Exactly solvable pieces for the mixed-spin (3/2, 1/2) Heisenberg model on the pendant-spin square-octagon lattice, J = (1, 1, 1)

Spins 3/2 (A sites) and 1/2 (B sites) sit on the infinite square-octagon lattice with one extra site hanging from every site. Its 2D cell has eight sites (A1 to A4, B1 to B4), and A3(0,−1) is A3 shifted by (0,−1) cells. Each cell's ten bonds form three symmetry classes:
class 1, J₁ = 1: A1–A2, A1–A4, A2–A3, A3–A4 (making squares)
class 2, J₂ = 1: A1–A3(0,−1), A2–A4(−1,0) (making dimers)
class 3, J₃ = 1: A1–B1, A2–B2, A3–B3, A4–B4 (to the pendant sites, making dimers)
H = Σ J Sᵢ·Sⱼ counts each bond once, with ħ = 1. Bound the ground-state energy per site, e.

Decimal bounds are rounded outwards (lower ones down, upper ones up). Gaps and percentages come from the printed numbers.

Let cₖ be the mean of ⟨S·S⟩ over class k. The classes have 1/2, 1/4 and 1/2 bonds per site, so e = (1/2)c₁ + (1/4)c₂ + (1/2)c₃. An operator inequality on a small piece, averaged over its symmetry copies, constrains c₁, c₂ and c₃ in any state. Minimizing e under such constraints gives a lower bound. A piece's sites are numbered as listed, and a sum of spins shares its letter with its quantum number.

Single bonds allow −15/4 ≤ c₁, c₂ ≤ 9/4 for spins 3/2 and 3/2 and −5/4 ≤ c₃ ≤ 3/4 for spins 1/2 and 3/2, so e ≥ −55/16, with the optimum c = (−15/4, −15/4, −5/4).

Stars.
(a) On the four-arm star {A1, B1, A2, A4, A3(0,−1)}, K = S₂+S₃+S₄+S₅ and T = S₁+K give S₁·K = (1/2)T(T+1) − (1/2)K(K+1) − 15/8, with minimum −9 at (K, T) = (5, 7/2) (next −15/2 at (4, 5/2), then −6 at (3, 3/2)). Its bonds 1–3, 1–4 (class 1), 1–5 (class 2) and 1–2 (class 3) give 2c₁ + c₂ + c₃ ≥ −9, which the last optimum's −25/2 violates.
By c₃ ≥ −5/4 and (a), e = (1/4)c₃ + (1/4)(2c₁ + c₂ + c₃) ≥ −5/16 − 9/4 = −41/16, now at c = (−11/4, −9/4, −5/4).

Complete multipartite pieces.
(b) On the square {A1, A3, A2, A4} (opposite corners first), K = S₁+S₂, L = S₃+S₄ and T = K+L give K·L = (1/2)T(T+1) − (1/2)L(L+1) − (1/2)K(K+1), with minimum −12 at (K, L, T) = (3, 3, 0) (next −11 at (3, 3, 1)). Its four bonds of class 1 give 4c₁ ≥ −12, which the last optimum's −11 satisfies.
They gain nothing, as c = (−11/4, −9/4, −5/4) still satisfies the one inequality kept for these pieces.

Trial states give upper bounds.
Put A2, A4, B1 and B3 down and A1, A3, B2 and B4 up, reversing with each step along the first or second axis. Then 4 of 4, 2 of 2 and 4 of 4 bonds are antiparallel, so c = (−9/4, −9/4, −3/4) and e ≤ −33/16 = −2.0625.
On each antiparallel bond, with i up and j down, now apply exp(−2iθ SˣᵢSʸⱼ), and write s = sin θ, u = cos θ. These gates commute, and a partner of spin S shortens a site's mean spin by u^(2S). Summing 2S over a site's partners gives m = 10 (A1, A2, A3, A4) and 3 (B1, B2, B3, B4). With g = uᵐ⁻¹, a gated bond's ⟨S·S⟩ is multiplied by gᵢgⱼ + s(gᵢ + gⱼ):
  c₁ = −(9/4)u¹⁸ − (9/2)su⁹
  c₂ = −(9/4)u¹⁸ − (9/2)su⁹
  c₃ = −(3/4)u¹¹ − (3/4)su² − (3/4)su⁹
At s = 0.11, c ≈ (−2.4851, −2.4851, −0.8610) and e ≤ −2.2943.

Each row keeps the pieces above it, except in the last column. Gaps run from the exact fractions above to the −2.2943 of the gated state, relative to its magnitude.
pieces added | inequalities kept for these pieces (the strongest for each left side) | e ≥ | gap | e ≥ from these and single bonds
single bonds | 6 | −3.4375 | 50% | −3.4375
stars | 8 | −2.5625 | 12% | −2.5625
complete multipartite pieces | 1 | −2.5625 | 12% | −3.0625
The last column also rests on:
  for complete multipartite pieces, e = (1/4)c₂ + (1/2)c₃ + (1/8)(4c₁) ≥ −15/16 − 5/8 − 3/2 = −49/16
Of the inequalities kept in all rows together, seven aren't printed above, as no bound in the table needs them.

So −2.5625 ≤ e ≤ −2.2943. The gated state leaves slack 0.3890 in c₃ ≥ −5/4 and 0.6837 in (a). Multiplied by 1/4 and 1/4, that is 36% and 64% of the gap of 0.2682. With e ≤ −2.2943, the inequalities above force −3.000 ≤ c₁ ≤ −1.463; c₂ ≤ −0.677; c₃ ≤ −0.177.

Varying J₃ alone also uses:
  2c₁ + c₂ ≥ −33/4, from equal weights on the three-arm star {A1, A2, A4, A3(0,−1)}
The bound is then a broken line:
J₃ | optimal c | e ≥
0 to 1/2 | (−3, −9/4, −3/4) | −33/16 − (3/8)J₃
1/2 to 2 | (−11/4, −9/4, −5/4) | −31/16 − (5/8)J₃